Spin conditions in density-matrix bounds: dibromocarbene (CBr₂), (8e, 7o)

The model geometry, chosen for the triplet, is C2v, with these bond lengths in Å: each C–Br 1.82. Angle: Br1–C–Br2 130°. H is the Coulomb Hamiltonian of 8 electrons in the 7 natural orbitals of a CASSCF/cc-pVDZ solution, averaged equally over ³B₁ and ¹A₁, with 34 inner orbitals (12 a₁, 5 a₂, 5 b₁, 12 b₂) kept full. This finite model is defined by its integrals in double precision, and its lower bounds say nothing about the continuum.

Orbitals (C2v labels; main atomic weights):
1 (a₁): in-plane π(C–Br); Br 4p 88%, C 2p 8%
2 (a₁): σ(C–Br); Br 4p 48%, C 2s 44%
3 (b₂): σ(C–Br); Br 4p 60%, C 2p 38%
4 (a₁): on C; C 2p 55%, C 2s 27%
5 (b₁): π*(C–Br); C 2p 86%, Br 4p 13%
6 (a₁): σ*(C–Br); Br 4p 45%, C 2p 28%
7 (b₂): σ*(C–Br); C 2p 51%, Br 4p 37%

The determinant Φ with occupations |2221100⟩ and unpaired spins up lies at −5182.5229 hartree. E is H's lowest triplet eigenvalue, in millihartree (mEh) from there, and −E will be called the correlation energy. How much does each way of imposing the spin tighten the lower bound, and can the bounds order the triplet and the singlet of this H?

Energy bounds are rounded outwards (lower ones down, upper ones up). The gaps and percentages that follow come from the printed numbers.

⟨H⟩ is linear in the one- and two-electron density matrices (the moments), so its minimum under conditions that every state obeys is a lower bound, here certified in interval arithmetic. The minimizing moments are called the optimum. With annihilators a, occupations n = a†a and their total N, ⟨B†B⟩ ≥ 0 for any linear combination B of monomials aa (D), a†a† (Q) or a†a (G). For aaa (T1) or a†aa (T2), the three-electron terms cancel in ⟨B†B + BB†⟩ ≥ 0. T2′ is ⟨B†B + CC†⟩ ≥ 0, where C is of type a†aa and B adds single annihilators to it.

Full CI (148 ³B₁ functions) gives a state Ψ with the leading weights |2221100⟩ 0.962, |2111111⟩ 0.0080, |2021120⟩ 0.0047, |2201102⟩ 0.0045, |2121110⟩ 0.0034, |1212101⟩ 0.0026 and occupations 1.993, 1.973, 1.970, 1.002, 1.000, 0.035, 0.027. Ψ proves E ≤ −46.143 and is numerically exact, so a lower bound's gap to that is its own slack. The lowest singlet (¹A₁, led by |2222000⟩ 0.918, |2220200⟩ 0.045) is at most −34.038, the lowest quintet (⁵B₁, led by |1221110⟩ 0.926, |2121110⟩ 0.022) is at most 355.7 and the lowest septet (⁷B₁, led by |1211111⟩ 0.895, |2111111⟩ 0.069) is at most 852.7.

With only ⟨X(N − 8)⟩ = 0, for X = 1 or a†a, every spin is admitted. ⟨X(S_z − 1)⟩ = 0 admits every S ≥ 1. ⟨S²⟩ = 2 on spin-averaged moments admits mixtures, such as 2/3 singlet and 1/3 quintet (2/3×0 + 1/3×6 = 2). Those trial states give 2/3×(−34.038) + 1/3×355.7 ≈ 95.9, which is above E, so this mixture does no harm. One can also fix ⟨S²⟩ together with any S_z of the triplet. In the top component, S_z = 1, which is Ψ's and has 5 ↑ and 3 ↓ electrons, ⟨S₋S₊⟩ = 2 − 1×2 = 0, so ⟨XS₊⟩ = 0 as well.

Lower bounds on E, with gaps over the correlation energy:
imposed | moments | DQG | DQG+T1 | DQG+T1+T2′ | seconds | ⟨S²⟩ at DQG
no spin | 245 | −62.50 (35%) | −53.42 (16%) | −46.753 (1.3%) | 0.06/0.1/0.6 | 1.72
S², averaged | 245 | −61.24 (33%) | −50.65 (9.8%) | −46.743 (1.3%) | 0.06/0.1/0.6 | 2.00
S_z = 1 alone | 595 | −50.33 (9.1%) | −47.147 (2.2%) | −46.254 (0.24%) | 0.2/0.4/2.9 | 2.01
S², S_z = 0 | 595 | −59.48 (29%) | −49.82 (8.0%) | −46.606 (1.0%) | 0.2/0.4/2.7 | 2.00
S², S_z = 1, S₊ | 595 | −50.07 (8.5%) | −47.110 (2.1%) | −46.242 (0.21%) | 0.2/0.5/2.9 | 2.00

The top component closes 74% of the averaged DQG gap. In a true triplet, the projection theorem gives that component's n↑, n↓ = n/2 ± 1/2 ⟨s·S⟩ for an orbital with occupation n and spin s. At the DQG optima (uncertified):
orbital | n↑, n↓ in Ψ | top component | averaged n | averaged ⟨s·S⟩ | implied n↑, n↓
1 | 0.999, 0.994 | 0.999, 0.991 | 1.988 | 0.007 | 0.998, 0.991
2 | 0.989, 0.984 | 0.988, 0.982 | 1.964 | −0.003 | 0.981, 0.984
3 | 0.986, 0.984 | 0.984, 0.983 | 1.961 | 0.007 | 0.984, 0.977
4 | 0.995, 0.008 | 0.992, 0.011 | 1.010 | 0.980 | 0.995, 0.015
5 | 0.997, 0.003 | 0.996, 0.004 | 0.993 | 1.005 | 0.999, −0.006
6 | 0.020, 0.015 | 0.023, 0.016 | 0.047 | 0.005 | 0.026, 0.021
7 | 0.015, 0.012 | 0.018, 0.013 | 0.037 | −0.001 | 0.018, 0.019
No triplet has n₅↓ = −0.006.

With S_z = 1 alone, the DQG optimum breaks ⟨XS₊⟩ = 0 for X = a†₄↓a₄↑.
term of XS₊ | Ψ | that optimum
a†₁↑a†₄↓a₄↑a₁↓ | −0.001 | 0.000
a†₂↑a†₄↓a₄↑a₂↓ | 0.000 | 0.000
a†₃↑a†₄↓a₄↑a₃↓ | 0.000 | 0.000
n₄↓ − n₄↑n₄↓ | 0.002 | 0.006
a†₄↓a†₅↑a₅↓a₄↑ | 0.000 | 0.000
a†₄↓a†₆↑a₆↓a₄↑ | 0.000 | −0.001
a†₄↓a†₇↑a₇↓a₄↑ | 0.000 | 0.000
sum | 0.001 (0 before rounding) | 0.005

Even in the top component, the DQG optimum violates T1, for example on orbitals 1 [in-plane π(C–Br)], 3 [σ(C–Br)] and 4 [on C]. For B = a₄↓a₃↑a₁↓ (braces are anticommutators), {B†, B} = n₁↓n₃↑n₄↓ + (1−n₁↓)(1−n₃↑)(1−n₄↓) = 1 − n₁↓ − n₃↑ − n₄↓ + n₁↓n₃↑ + n₁↓n₄↓ + n₃↑n₄↓ has the mean 0.0007 in Ψ, but −0.0008 in that optimum. Alone, this inequality gives E ≥ −50.05, closing 0.5% of the gap.

There too, the DQG optimum violates T2, for example on orbitals 2, 3 [σ(C–Br)], 4 [on C] and 6, 7 [σ*(C–Br)]. Take B₁ = a†₇↑a₃↓a₂↓, B₂ = a†₂↑a₄↓a₂↓ and B₃ = a†₂↑a₆↓a₂↓.
rounded mean of | Ψ | DQG
{B₁†, B₁} = n₂↓n₃↓(1−n₇↑) + (1−n₂↓)(1−n₃↓)n₇↑ = n₇↑ + n₂↓n₃↓ − n₂↓n₇↑ − n₃↓n₇↑ | 0.9660 | 0.9728
{B₂†, B₂} = (1−n₂↑)n₂↓n₄↓ + n₂↑(1−n₂↓)(1−n₄↓) | 0.0098 | 0.0060
{B₃†, B₃} = (1−n₂↑)n₂↓n₆↓ + n₂↑(1−n₂↓)(1−n₆↓) | 0.0050 | 0.0020
{B₁†, B₂} = [n₂↓ + (1−n₂↓)]a†₂↑a†₃↓a₇↑a₄↓ = a†₂↑a†₃↓a₇↑a₄↓ | 0.0164 | 0.0217
{B₁†, B₃} = [n₂↓ + (1−n₂↓)]a†₂↑a†₃↓a₇↑a₆↓ = a†₂↑a†₃↓a₇↑a₆↓ | 0.0293 | 0.0250
{B₂†, B₃} = [(1−n₂↑)n₂↓ − n₂↑(1−n₂↓)]a†₄↓a₆↓ = −(n₂↑ − n₂↓)a†₄↓a₆↓ | −0.0017 | −0.0034
For B = B₁ − 10B₂ − 16B₃, the last column gives ⟨B†B + BB†⟩ = 0.9728 + 100×0.0060 + 256×0.0020 − 20×0.0217 − 32×0.0250 − 320×0.0034 = −0.2372, against 1.4164 in Ψ. Alone, this 3×3 block gives E ≥ −50.05, closing 0.5% of the gap.

With averaged moments, the DQG optimum violates T1, for example on orbitals 3 [σ(C–Br)] and 6, 7 [σ*(C–Br)]. Take B₁ = a₇↑a₆↓a₆↑ and B₂ = a₇↑a₃↓a₃↑.
rounded mean of | averaged Ψ | DQG
{B₁†, B₁} = n₆↑n₆↓n₇↑ + (1−n₆↑)(1−n₆↓)(1−n₇↑) = 1 − n₆↑ − n₆↓ − n₇↑ + n₆↑n₆↓ + n₆↑n₇↑ + n₆↓n₇↑ | 0.9654 | 0.9679
{B₂†, B₂} = n₃↑n₃↓n₇↑ + (1−n₃↑)(1−n₃↓)(1−n₇↑) | 0.0035 | −0.0002
{B₁†, B₂} = [n₇↑ + (1−n₇↑)]a†₆↑a†₆↓a₃↓a₃↑ = a†₆↑a†₆↓a₃↓a₃↑ | −0.0411 | −0.0589
The last column's −0.0002 for B₂ is already impossible, and the cross term makes it worse. For B = B₁ + 10B₂, ⟨B†B + BB†⟩ = 0.9679 − 100×0.0002 − 20×0.0589 = −0.2301, against 0.4934 in the averaged Ψ.

The singlet is bounded with averaged moments and ⟨S²⟩ = 0. With the top component's bounds and the two trial energies, that encloses its height above the triplet.
conditions | singlet ≥ | at least | at most
DQG | −43.15 | −43.15 − (−46.143) = 2.993 | −34.038 − (−50.07) = 16.032
DQG+T1 | −37.68 | −37.68 − (−46.143) = 8.463 | −34.038 − (−47.110) = 13.072
DQG+T1+T2′ | −34.210 | −34.210 − (−46.143) = 11.933 | −34.038 − (−46.242) = 12.204
DQG proves that the triplet is the lower of the two in these orbitals, and the last rung pins the splitting to a width of 0.271, or 2.2% of the trial energies' difference.